Which orbitals give the best lower bound from a few operators: 5 electrons in 4 orbitals of Ni(CO)₄⁺

Ni(CO)₄⁺, tetrahedral at the metal. Bond lengths in Å: C6–O7 1.15. We keep 5 electrons in 4 atom-centred combinations of ROHF/6-31G orbitals of the doublet, and freeze the other 78. They are 1 = p(C6), 2 = p(O7), 3 = dyz(Ni), 4 = dxz(Ni).

Let a_p and b_p remove an up and a down electron from orbital p, and E_pq = a_p†a_q + b_p†b_q. Then H = Σ h_pq E_pq + ½ Σ (pq|rs) (E_pq E_rs − δ_qr E_ps) is defined by these rounded integrals, with h_pq = h_qp and (pq|rs) = (qp|rs) = (rs|pq). Any others are set to zero. That can drop small repulsion integrals. With that and the rounding, this H is only a model of the active space. Energies are in millihartree.
h11 = −1877, h22 = −1962, h33 = −2862, h44 = −2839, h12 = −156, h13 = −8, h14 = −24, h23 = −1, h24 = 5, h34 = −9
(11|11) = 639, (11|22) = 377, (11|33) = 296, (11|44) = 294, (22|22) = 843, (22|33) = 181, (22|44) = 180, (33|33) = 872, (33|44) = 827, (44|44) = 910
(12|12) = 5, (14|14) = 2, (34|34) = 34
(11|13) = −3, (11|14) = −4, (11|34) = 3, (22|12) = −12, (22|13) = −2, (22|14) = −4, (22|23) = 2, (33|12) = −10, (33|13) = −7, (33|14) = −8, (33|23) = 3, (33|24) = 3, (33|34) = 4, (44|12) = −10, (44|13) = −7, (44|14) = −10, (44|23) = 3, (44|24) = 3, (44|34) = 4

E₀ is the lowest energy of this finite-basis H for 5 electrons with total spin 1/2. ⟨H⟩ is linear in the moments γ_pq = ⟨E_pq⟩ and Γ(pq|rs) = ⟨E_pq E_rs⟩ − δ_qr γ_ps, the spin-free one- and two-electron reduced density matrices (RDMs). As H is real, we can take the state to be real, with γ_pq = γ_qp and Γ(pq|rs) = Γ(rs|pq) = Γ(qp|sr). Minimizing ⟨H⟩ over all values of the moments that meet a chosen set of necessary conditions is a semidefinite program, and gives a lower bound (the variational 2-RDM method, or bootstrap).

Our operators are the excitations E_pq, the triplet excitations M_pq = √6 b_p†a_q, the singlet pairs S_pq = b_q a_p + b_p a_q, the triplet pairs T_pq = √6 a_q a_p, the hole pairs S† and T†, and c_p = √2 a_p and c†. The square roots only clear fractions. Averaging a state over all directions of its spin leaves γ and Γ unchanged, so we always do so, for trial states too. Then γ and Γ determine the averages of our operators' products. Normal ordering gives
⟨E_pq†E_rs⟩ = δ_pr γ_qs + Γ(qp|rs)
⟨M_pq†M_rs⟩ = 3δ_pr γ_qs − Γ(qp|rs) − 2Γ(qs|rp)
⟨S_pq†S_rs⟩ = Γ(pr|qs) + Γ(ps|qr)
⟨T_pq†T_rs⟩ = Γ(pr|qs) − Γ(ps|qr)

The N-representability conditions that we impose are:
- Sum rules, two for the number of electrons and one for the total spin: Σ γ_pp = 5, Σ_r Γ(pq|rr) = 4γ_pq and Σ Γ(pq|qp) = −4.
- Box bounds: 0 ≤ γ_pp ≤ 2, 0 ≤ Γ(pp|qq) ≤ 4, and any other γ is within ±1 and Γ within ±2.
- ⟨A†A⟩ ≥ 0 for each single operator A above.
- The square O†O has ⟨O†O⟩ ≥ 0 for every real combination O of the operators in a chosen basis, so that their moment matrix ⟨A†B⟩ is positive semidefinite. It has a block for each type of operator, and the constant 1 counts as type E. Complete blocks give the P (S, T), Q (S†, T†) and G (E, M) conditions.

This H is small enough to diagonalize, so we do that first. To make a trial state, we take the main kets of the exact lowest state, and optimize and round their amplitudes. This trial state, which we don't normalize, gives an upper bound. In its kets, pq creates the singlet pair a_p†b_q† + a_q†b_p†, pp creates a_p†b_p†, and a lone p creates a_p†.
ψ = 100|22 33 4⟩ + 85|12 33 4⟩ + 31|11 33 4⟩ + 11|22 33 1⟩ − 8|11 33 2⟩ + 7|13 22 4⟩ − 5|11 23 4⟩ − 4|33 44 2⟩
Its energy is U ≈ −8410.038, and its correlation energy, counted from the determinant of its most occupied natural orbitals, is 26. The orbitals hold 0.65, 1.36, 1.99 and 0.99 electrons, each rounded separately. By the gap we mean U minus the lower bound, and by a gain or loss a rise or fall of the lower bound. We also solve with complete blocks beforehand, and use that bound and E₀ to judge our progress and decide when to stop.

We start with these operators in the basis:
Complete blocks: S†, T†
The bound is then −8589.7.

A complete block is the same condition in any orbitals, but a few operators are not, and nor are the box bounds. We add up to 11 operators in these orbitals, and then start again in localized orbitals that span the same space. To set that budget, we made a first run in each set of orbitals, not shown here. Each could go past 10 operators while its gap was still large, but had to stop once it had 22 or more. They added 14 and 11 respectively. We took the smallest number, but at least 10. At each step we look for single operators or small groups that would rule out the current minimizer, and shortlist them, mainly by cheap estimates that use ψ. We try each candidate by solving again, and keep the one that raises the bound most per operator. Those that we show or work through are picked afterwards: the winner, and a sample that favours large gains and violations. Choices are made before rounding, and ties or very near ties are broken arbitrarily. Gains, losses and computed bounds follow from the rounded gaps, so a very small gain or loss shows as zero. Moments, matrix entries, weights and other diagnostics are each rounded from unrounded values, so they can disagree in the last digits, or show as zero when small. Numbers are computed in floating point unless they are called proved. Proved bounds are rounded outwards, and the windows between them come from the printed numbers, as do percentages. By the minimizer we mean the optimal moments, taken near their analytic centre if they aren't unique.

The dual solution is a certificate: it writes ⟨H⟩ as the bound plus nonnegative terms, such as weighted squares. A term's slack is its value in ψ, so the slacks add up to the gap and show where the bound, or ψ, falls short. In a tight certificate, an operator's square can therefore have a large weight only if the operator nearly annihilates ψ. A certificate's split into squares isn't unique, so squares that we quote in different places can come from different splits. If a square averages to −v at the minimizer, forcing it up to zero should raise the bound by about kv²/2, where k is its stiffness. A new operator often gains more than that, since it allows other squares too. One extra solve gives the stiffness of every square: 1/k = gᵀ(∇²Φ)⁻¹g, where g is the gradient of that average with respect to the independent moments, and Φ = −μ Σ log det is the interior-point solver's barrier, summed over the blocks and scalar inequalities, at the central path's point with μ = gap/200.

Step 1. The gap is 179.7. We try 22 candidates, and show 10.
Slack in each block or other part of the certificate, leaving out any that rounds to zero: S† 169, T† 11.
Terms with most slack, taking at most one from each block: the square of S12† − 0.89 S11† − 0.59 S22† − 0.3 S14† + … with weight 29 has 161.
(a) The minimizer has Γ(34|44) = −0.67 (0.00 in ψ; coefficient 8 in ⟨H⟩, counting every term with this moment), Γ(33|44) = 1.10, Γ(34|43) = −0.55 and Γ(44|44) = 0. For O = S44 + 0.8 S34,
⟨O†O⟩ = 2Γ(44|44) + 0.64[Γ(33|44) + Γ(34|43)] + 3.2Γ(34|44) = 0.00 + 0.35 − 2.14 = −1.79, against 0.64 in ψ.
Adding S34 and S44 would give the enlarged matrix the lowest eigenvalue −1.1, whose eigenvector's square has stiffness 6.0, which suggests a gain of 3.6. They gain 1.2. The new minimizer satisfies this square mainly by moving Γ(34|44) from −0.67 to −0.01.
(b) The minimizer has Γ(12|43) = −0.65 (0.00 in ψ; coefficient 0 in ⟨H⟩) and Γ(12|44) = 0.51 (0.87 in ψ; coefficient −20 in ⟨H⟩). For A = M41, B = M42 and C = M31,
⟨A†A⟩ = 3γ11 − 2Γ(11|44) − Γ(14|41) = 0.56
⟨A†B⟩ = 3γ12 − 2Γ(12|44) − Γ(14|42) = 1.86, ⟨B†B⟩ = 3γ22 − 2Γ(22|44) − Γ(24|42) = 1.59
⟨A†C⟩ = −2Γ(11|34) − Γ(13|41) = 0.33, ⟨B†C⟩ = −2Γ(12|43) − Γ(13|42) = 1.30, ⟨C†C⟩ = 3γ11 − 2Γ(11|33) − Γ(13|31) = 0.19
So O = A − B + 0.7C has ⟨O†O⟩ = −2.8, against 0.43 in ψ.
Adding M31, M41 and M42 would give eigenvalue −1.1 and stiffness 38, so we expect 23. They gain 12.8.
(c) The minimizer has Γ(11|12) = 0.67 (0.21 in ψ; coefficient 0 in ⟨H⟩), Γ(12|21) = −0.40 (0.55 in ψ; coefficient 5 in ⟨H⟩), Γ(11|11) = 0.11, Γ(11|22) = 0.96, Γ(12|12) = 0.02, Γ(12|22) = 0.73 and Γ(22|22) = 0.87. For O = S12 − 0.9 S11 − 0.5 S22,
⟨O†O⟩ = [Γ(11|22) + Γ(12|21)] + 1.62Γ(11|11) + 0.5Γ(22|22) − 3.6Γ(11|12) − 2Γ(12|22) + 1.8Γ(12|12) = 0.56 + 0.18 + 0.44 − 2.41 − 1.46 + 0.04 = −2.65, against 0.01 in ψ.
Adding S11, S12 and S22 would give eigenvalue −1.3 and stiffness 440, so we expect 372, except that a gain can't exceed the gap. They gain 123.9.
Gains from other candidates: E11 and E12 → 30.4; E11, E12 and E44 → 43.4; M13 and M24 → 1.2; M31 and M42 → 1.2; M32 and M41 → 1.3; S11 and S12 → 46.8; S12 and S22 → 48.1.
We keep S11, S12 and S22. The operator S22 − 1.5 S12 takes an electron from the antibonding combination of p(O7) and p(C6), φ2 − 1.5φ1 (where φ_p is orbital p), which holds only 0.07 electrons. So its square averages to only 0.14 in ψ, against 1.6 for S22 alone. The new certificate has S22 in the square of S12 − 0.84 S11 − 0.56 S22, with weight 67.

Step 2. The gap is 55.8. We try 22 candidates, and show 8.
Slack by part: S† 55, T† 1.
Terms with most slack: the square of S14† − 0.82 S12† − 0.76 S24† + 0.55 S11† + … with weight 13 has 50.
The off-diagonal moments that lower the minimizer's energy most, relative to ψ, are γ14 = 0.43 (0.08 in ψ; coefficient −48 in ⟨H⟩), Γ(14|33) = 0.85 (0.16 in ψ; coefficient −16 in ⟨H⟩), Γ(14|44) = 0.40 (0.01 in ψ; coefficient −20 in ⟨H⟩) and Γ(13|44) = 0.38 (0.09 in ψ; coefficient −14 in ⟨H⟩).
add | lowest eigenvector of the enlarged matrix | eigenvalue −v | eigenvector's square in ψ | k | kv²/2 | gain
E11, E41, E44 | 0.7 E41 − 0.6 E44 + 0.4 E11 | −0.43 | 0.27 | 190 | 18 | 13.0
S14 | 0.6 S12 − 0.6 S14 − 0.4 S22 − 0.2 S11 | −0.44 | 0.10 | 200 | 19 | 14.4
S14, S24, S44 | 0.6 S44 − 0.5 S14 + 0.4 S24 − 0.3 S11 + … | −1.1 | 0.02 | 120 | 73 | 38.8
S14, S44 | 0.6 S14 − 0.6 S44 − 0.4 S12 + 0.2 S22 + … | −0.89 | 0.10 | 160 | 63 | 27.0
S24 | 0.8 S11 − 0.6 S24 − 0.2 S12 − 0.1 S22 | −0.44 | 0.16 | 120 | 12 | 9.0
T12, T13, T14 | 0.8 T12 + 0.5 T14 + 0.3 T13 | −0.42 | 0.23 | 87 | 7.7 | 5.7
T12, T23, T24 | 0.9 T12 + 0.4 T24 + 0.1 T23 | −0.47 | 0.28 | 100 | 11 | 7.7
T12, T24 | 0.9 T12 + 0.5 T24 | −0.37 | 0.28 | 77 | 5.3 | 4.1
We keep S14, which takes a singlet pair from p(C6) and dxz(Ni). The new certificate has S14 in the square of S12 − 0.85 S14 − 0.75 S22 − 0.1 S11, with weight 21.

Step 3. The gap is 41.4. We try 22 candidates, and show 10.
(a) The minimizer has Γ(12|14) = 0.43 (0.04 in ψ; coefficient 0 in ⟨H⟩), Γ(12|24) = −0.71 (−0.08 in ψ; coefficient 0 in ⟨H⟩), Γ(11|11) = 0.15, Γ(11|12) = 0.22, Γ(11|22) = 0.75, Γ(12|21) = 0.19, Γ(14|22) = 0.27, Γ(22|44) = 1.38 and Γ(24|42) = −0.25. For O = S11 − 0.7 S24 − 0.5 S12,
⟨O†O⟩ = 2Γ(11|11) + 0.49[Γ(22|44) + Γ(24|42)] + 0.25[Γ(11|22) + Γ(12|21)] − 2.8Γ(12|14) − 2Γ(11|12) + 0.7[Γ(12|24) + Γ(14|22)] = 0.30 + 0.55 + 0.24 − 1.20 − 0.44 − 0.31 = −0.86, against 0.29 in ψ.
Adding S24 would give eigenvalue −0.50 and stiffness 290, so we expect 36. It gains 19.3.
(b) The minimizer has Γ(14|44) = 0.31 (0.01 in ψ; coefficient −20 in ⟨H⟩), Γ(11|44) = 0.97, Γ(14|41) = −0.70 and Γ(44|44) = 0. For O = S44 − 0.8 S14,
⟨O†O⟩ = 2Γ(44|44) + 0.64[Γ(11|44) + Γ(14|41)] − 3.2Γ(14|44) = 0.00 + 0.17 − 0.99 = −0.82, against 0.17 in ψ.
Adding S44 would give eigenvalue −0.55 and stiffness 150, so we expect 23. It gains 12.6.
Gains from other candidates: E22, E41 and E44 → 10.3; E41 and E44 → 2.4; M21, M22 and M24 → 7.8; M21, M23 and M24 → 11.9; M31 and M32 → 0.9; M32 and M41 → 0.2; S23 → 2.5; T12, T23 and T24 → 1.3.
We keep S24, which takes a singlet pair from p(O7) and dxz(Ni). The operator S24 − 1.5 S14 takes an electron from the antibonding combination of p(O7) and p(C6), φ2 − 1.5φ1, which holds only 0.07 electrons. So its square averages to only 0.10 in ψ, against 0.67 for S24 alone. The new certificate has S24 in the square of S11 − 0.99 S12 + 0.41 S22 − 0.37 S24 + 0.19 S14, with weight 32, and its cross terms with S24 supply −4.4 of the coefficient −20 of Γ(12|44) in ⟨H⟩.

Step 4. The gap is 22.11. We try 22 candidates, and show 9.
Terms with most slack: the square of S11† + 0.94 S13† + 0.83 S22† − 0.71 S23† + … with weight 8.1 has 16.
(a) The minimizer has Γ(14|42) = −0.74 (−0.43 in ψ; coefficient 0 in ⟨H⟩) and Γ(13|44) = 0.52 (0.09 in ψ; coefficient −14 in ⟨H⟩). For A = T14, B = T24 and C = T34,
⟨A†A⟩ = Γ(11|44) − Γ(14|41) = 1.26
⟨A†B⟩ = Γ(12|44) − Γ(14|42) = 1.35, ⟨B†B⟩ = Γ(22|44) − Γ(24|42) = 2.13
⟨A†C⟩ = Γ(13|44) − Γ(14|43) = 0.81, ⟨B†C⟩ = Γ(23|44) − Γ(24|43) = −0.47, ⟨C†C⟩ = Γ(33|44) − Γ(34|43) = 2.18
So O = A − 0.7B − 0.5C has ⟨O†O⟩ = −0.18, against 0.69 in ψ.
Adding T14, T24 and T34 would give eigenvalue −0.10 and stiffness 66, so we expect 0.33. They gain 0.37.
(b) The minimizer has Γ(11|44) = 1.08 (0.64 in ψ), γ11 = 0.95, γ22 = 1.32, γ44 = 0.99, Γ(11|11) = 0.23, Γ(11|22) = 0.84, Γ(22|22) = 0.67, Γ(22|44) = 1.43 and Γ(44|44) = 0. For O = E44 − 0.5 E11 − 0.5 E22,
⟨O†O⟩ = [γ44 + Γ(44|44)] + 0.25[γ11 + Γ(11|11)] + 0.25[γ22 + Γ(22|22)] − Γ(11|44) − Γ(22|44) + 0.5Γ(11|22) = 0.99 + 0.30 + 0.50 − 1.08 − 1.43 + 0.42 = −0.30, against 0.019 in ψ.
Adding E11, E22 and E44 would give eigenvalue −0.20 and stiffness 540, so we expect 11. They gain 7.17.
(c) The minimizer has Γ(14|44) = 0.27 (0.01 in ψ; coefficient −20 in ⟨H⟩) and Γ(14|41) = −0.18. For O = S44 − 0.5 S14,
⟨O†O⟩ = 2Γ(44|44) + 0.25[Γ(11|44) + Γ(14|41)] − 2Γ(14|44) = 0.00 + 0.23 − 0.54 = −0.31, against 0.056 in ψ.
Adding S44 would give eigenvalue −0.44 and stiffness 140, so we expect 14. It gains 5.14.
Gains from other candidates: E14 and E24 → 2.36; E31 and E41 → 0.10; M12 and M31 → 0.10; M31 and M32 → 1.67; M32 and M41 → 0.05; T12, T13 and T14 → 0.03.
We keep S44, which takes a singlet pair from dxz(Ni). The new certificate has S44 in the square of S44 + 0.81 S12 − 0.64 S14 − 0.63 S11 + …, with weight 7.2, and its cross terms with S44 supply −18 of the coefficient −20 of Γ(14|44) in ⟨H⟩.

In tables, O combines the new operators, and perhaps some already in the basis, so that its square has a negative average at the minimizer.

Steps 5 to 7, showing only what we keep:
step | gap | add | O | ⟨O†O⟩ | in ψ | gain
5 | 16.97 | S13, S23 | S11 − 0.6 S12 − 0.4 S23 + 0.3 S13 | −0.21 | 0.11 | 7.67
6 | 9.30 | S34 | S44 − 0.4 S14 + 0.3 S34 + 0.2 S24 | −0.027 | 0.078 | 1.40
7 | 7.90 | M41, M42 | M41 − 0.6 M42 | −0.58 | 0.16 | 1.53

With 11 operators added, the bound is −8416.41 and the gap is 6.37.

The sum-of-squares certificate for the conditions that we chose, rounded to rational numbers and verified in exact arithmetic, proves E₀ ≥ −8416.41. These are some of its main squares:
weight | operator | slack
197 | S22† + 0.18 S12† − 0.14 S11† − 0.03 S14† + … | 0.2
64 | S12 − 0.83 S11 − 0.55 S22 − 0.16 S14 + … | 1.2
4.2 | M41 − 0.64 M42 | 0.7
To see why S22† and S12† go together, note that S22†|11 33 4⟩ = −S12†|12 33 4⟩. These kets have amplitudes 31 and 85 in ψ, so they cancel in S22† + 0.36 S12†. Its square averages to 0.0001 in ψ, against 0.15 for S22† alone.
The operator S12 − 0.7 S22 takes an electron from the antibonding combination of p(C6) and p(O7), φ1 − 0.7φ2, which holds only 0.07 electrons. So its square averages to only 0.047 in ψ, against 1.1 for S12 alone.
The operator M41 − 0.7 M42 takes an electron from the antibonding combination of p(C6) and p(O7), φ1 − 0.7φ2, which holds only 0.07 electrons. So its square averages to only 0.17 in ψ, against 1.0 for M41 alone.

With the trial state, we have proved −8416.41 ≤ E₀ ≤ −8410.03, a window of 6.38, or 25% of ψ's correlation energy. Our earlier diagonalization gave E₀ ≈ −8410.25, so the lower bound is off by 6.16 and the upper by 0.22.

Now take localized orbitals. In terms of the first set of orbitals χ, they are:
1 = π(C6–O7) ≈ 0.54χ1 + 0.84χ2
2 = dyz(Ni) ≈ 0.05χ1 + χ3
3 = dxz(Ni) ≈ 0.06χ1 − 0.07χ2 + χ4
4 = π*(C6–O7) ≈ 0.84χ1 − 0.53χ2 − 0.06χ3 − 0.09χ4
The integrals are rounded afresh, so E₀ may change a little:
h11 = −2079, h22 = −2860, h33 = −2834, h44 = −1768, h13 = −28, h14 = −26, h23 = −5, h24 = 55, h34 = 74
(11|11) = 623, (11|22) = 206, (11|33) = 207, (11|44) = 523, (22|22) = 867, (22|33) = 818, (22|44) = 281, (33|33) = 895, (33|44) = 281, (44|44) = 556
(13|13) = 3, (14|14) = 152, (23|23) = 34, (24|24) = 5, (34|34) = 11
(11|12) = −3, (11|13) = −21, (11|14) = −112, (11|23) = 3, (11|24) = 14, (11|34) = 28, (22|12) = −4, (22|13) = 17, (22|14) = 47, (22|24) = −40, (22|34) = −58, (33|12) = −4, (33|13) = 18, (33|14) = 45, (33|24) = −37, (33|34) = −67, (44|12) = 2, (44|13) = −6, (44|14) = 17, (44|23) = 4, (44|24) = 12, (44|34) = 20
(12|14) = 6, (13|14) = 16, (13|34) = −2, (14|34) = −6, (23|24) = −3, (23|34) = −2, (24|34) = 6

As before, we first diagonalize H, solve with complete blocks, and make a trial state:
ψ = 50|11 22 3⟩ − 8|22 44 3⟩ + 2|14 22 3⟩ + |22 33 4⟩
Its energy is U ≈ −8409.579, and its correlation energy, counted from its first ket, is 25. The orbitals hold 1.95, 2.00, 1.00 and 0.05 electrons.

With the same starting basis, the bound is −8527.1.

Step 1. The gap is 117.5. We try 22 candidates, and show 8.
Slack by part: box bounds 4, single operators 4, S† 100, T† 10.
Terms with most slack: the square of S34† + 0.73 S44† + 0.4 S11† + 0.37 S24† + … with weight 33 has 90.
(a) The minimizer has Γ(34|44) = −0.52 (0.00 in ψ; coefficient 40 in ⟨H⟩), Γ(33|44) = 0.26, Γ(34|43) = 0.11 and Γ(44|44) = 0. For O = S44 + 0.8 S34,
⟨O†O⟩ = 2Γ(44|44) + 0.64[Γ(33|44) + Γ(34|43)] + 3.2Γ(34|44) = 0.00 + 0.24 − 1.66 = −1.42, against 0.13 in ψ.
Adding S34 and S44 would give eigenvalue −0.87 and stiffness 200, so we expect 76. They gain 59.5.
(b) The minimizer has γ34 = 0.43 (0.00 in ψ; coefficient 148 in ⟨H⟩), γ33 = 0.99 and γ44 = 0.22. For O = M44 − 0.7 M43,
⟨O†O⟩ = [3γ44 − 3Γ(44|44)] + 0.49[3γ33 − 2Γ(33|44) − Γ(34|43)] − 1.4[3γ34 − 3Γ(34|44)] = 0.66 + 1.15 − 3.99 = −2.18, against 1.4 in ψ.
Adding M43 and M44 would give eigenvalue −1.5 and stiffness 36, so we expect 41. They gain 25.1.
Gains from other candidates: E14 and E44 → 2.5; E33, E34 and E44 → 47.2; M24 and M44 → 4.7; M34, M43 and M44 → 33.3; M34 and M44 → 25.4; M42, M43 and M44 → 36.5.
We keep S34 and S44. Since S44 takes an electron from the nearly empty π*(C6–O7), it nearly annihilates ψ, and its square averages to only 0.10 there. The new certificate has S44 in the square of S44 + 0.49 S34, with weight 78.

Step 2. The gap is 58.0. We try 22 candidates.
Slack by part: S 9, S† 31, T† 18.
Terms with most slack: the square of S11† + 0.73 S24† + 0.6 S44† − 0.53 S14† + … with weight 33 has 28; the square of T23† − 0.6 T13† + 0.52 T34† − 0.15 T24† + … with weight 22 has 17.
As a check, we then solve for each operator not yet in block S, with these gains: S11 → 2.5; S12 → 1.2; S13 → 3.5; S14 → 18.5; S22 → 0.2; S23 → 0.1; S24 → 8.3; S33 → 3.2.
The best of these is also the best of our candidates. We keep S14, which takes a singlet pair from π(C6–O7) and π*(C6–O7). Since S14 takes an electron from the nearly empty π*(C6–O7), it nearly annihilates ψ, and its square averages to only 0.0062 there. The new certificate has S14 in the square of S44 + 0.44 S34 − 0.17 S14, with weight 82.

Step 3. The gap is 39.5. We try 22 candidates, and show 11.
Slack by part: single operators 0.1, S 9.8, S† 25.2, T† 4.4.
(a) The minimizer has Γ(24|43) = −0.21 (0.00 in ψ; coefficient 12 in ⟨H⟩), Γ(24|33) = 0.42 (0.00 in ψ; coefficient −74 in ⟨H⟩), Γ(34|43) = −0.24 (−0.03 in ψ; coefficient 11 in ⟨H⟩), γ33 = 1.08, γ34 = 0.08, γ44 = 0.24, Γ(24|42) = −0.13, Γ(33|33) = 0.16 and Γ(33|34) = 0.09. For O = E24 + E34 − 0.4 E33,
⟨O†O⟩ = [γ44 + Γ(24|42)] + [γ44 + Γ(34|43)] + 0.16[γ33 + Γ(33|33)] + 2Γ(24|43) − 0.8Γ(24|33) − 0.8[γ34 + Γ(33|34)] = 0.11 + 0.00 + 0.20 − 0.42 − 0.34 − 0.14 = −0.59, against 0.18 in ψ.
Adding E24, E33 and E34 would give eigenvalue −0.27 and stiffness 41, so we expect 1.5. They gain 1.9.
(b) The minimizer has Γ(14|34) = 0.39 (0.00 in ψ; coefficient −12 in ⟨H⟩), Γ(11|33) = 1.98, Γ(13|31) = −0.84 and Γ(44|44) = 0.01. For O = S44 − 0.5 S13,
⟨O†O⟩ = 2Γ(44|44) + 0.25[Γ(11|33) + Γ(13|31)] − 2Γ(14|34) = 0.02 + 0.29 − 0.78 = −0.47, against 0.34 in ψ.
Adding S13 would give eigenvalue −0.42 and stiffness 44, so we expect 3.9. It gains 3.8.
(c) The minimizer has Γ(24|44) = −0.25 (0.00 in ψ; coefficient 24 in ⟨H⟩) and Γ(22|44) = 0.42. For O = S44 + 0.8 S24,
⟨O†O⟩ = 2Γ(44|44) + 0.64[Γ(22|44) + Γ(24|42)] + 3.2Γ(24|44) = 0.02 + 0.19 − 0.80 = −0.59, against 0.13 in ψ.
Adding S24 would give eigenvalue −0.45 and stiffness 96, so we expect 10. It gains 14.4.
Gains from other candidates: E24, E34 and E41 → 1.2; M14 and M24 → 2.2; M23, M24 and M44 → 6.2; M24 and M41 → 1.3; M24, M42 and M44 → 5.2; M24 and M44 → 5.2; S11, S13 and S24 → 22.3; S12, S13 and S24 → 18.6.
We keep S24, which takes a singlet pair from dyz(Ni) and π*(C6–O7).

Steps 4 to 7, showing only what we keep:
step | gap | add | O | ⟨O†O⟩ | in ψ | gain
4 | 25.09 | S11 | S44 + 0.2 S11 | −0.15 | 0.006 | 5.82
5 | 19.27 | S33 | S33 − 0.6 S34 | −0.84 | 0.004 | 9.73
6 | 9.54 | S13 | S44 − 0.6 S13 | −0.29 | 0.45 | 3.68
7 | 5.86 | E11, E24, E33, E44 | E33 − 0.7 E24 − 0.7 E44 − 0.4 E11 | −0.41 | 0.044 | 3.53

With 11 operators added, the bound is −8411.909 and the gap is 2.330.

The sum-of-squares certificate for the conditions that we chose, rounded to rational numbers and verified in exact arithmetic, proves E₀ ≥ −8411.909. These are some of its main squares:
weight | operator | slack
281 | S14† − 0.28 S11† + 0.18 S13† + 0.05 S12† + … | 0.10
87 | S44 + 0.44 S34 + 0.18 S11 − 0.13 S14 + … | 0.53
23 | E33 − 0.83 E24 − 0.53 E44 − 0.52 E11 | 0.04

With the trial state, we have proved −8411.909 ≤ E₀ ≤ −8409.578, a window of 2.331, or 9.3% of ψ's correlation energy. Our earlier diagonalization gave E₀ ≈ −8409.863, so the lower bound is off by 2.046 and the upper by 0.285.

Each set of orbitals has its own trial state, and complete blocks would leave them gaps of 0.424 and 0.471. So to compare them, we give how far each gap is above that:
operators added, at most | atom-centred orbitals | localized orbitals
0 | 179.3 | 117.0
2 | 179.3 | 57.5
4 | 41.0 | 24.62
7 | 16.55 | 5.39
9 | 7.48 | 5.39
11 | 5.95 | 1.859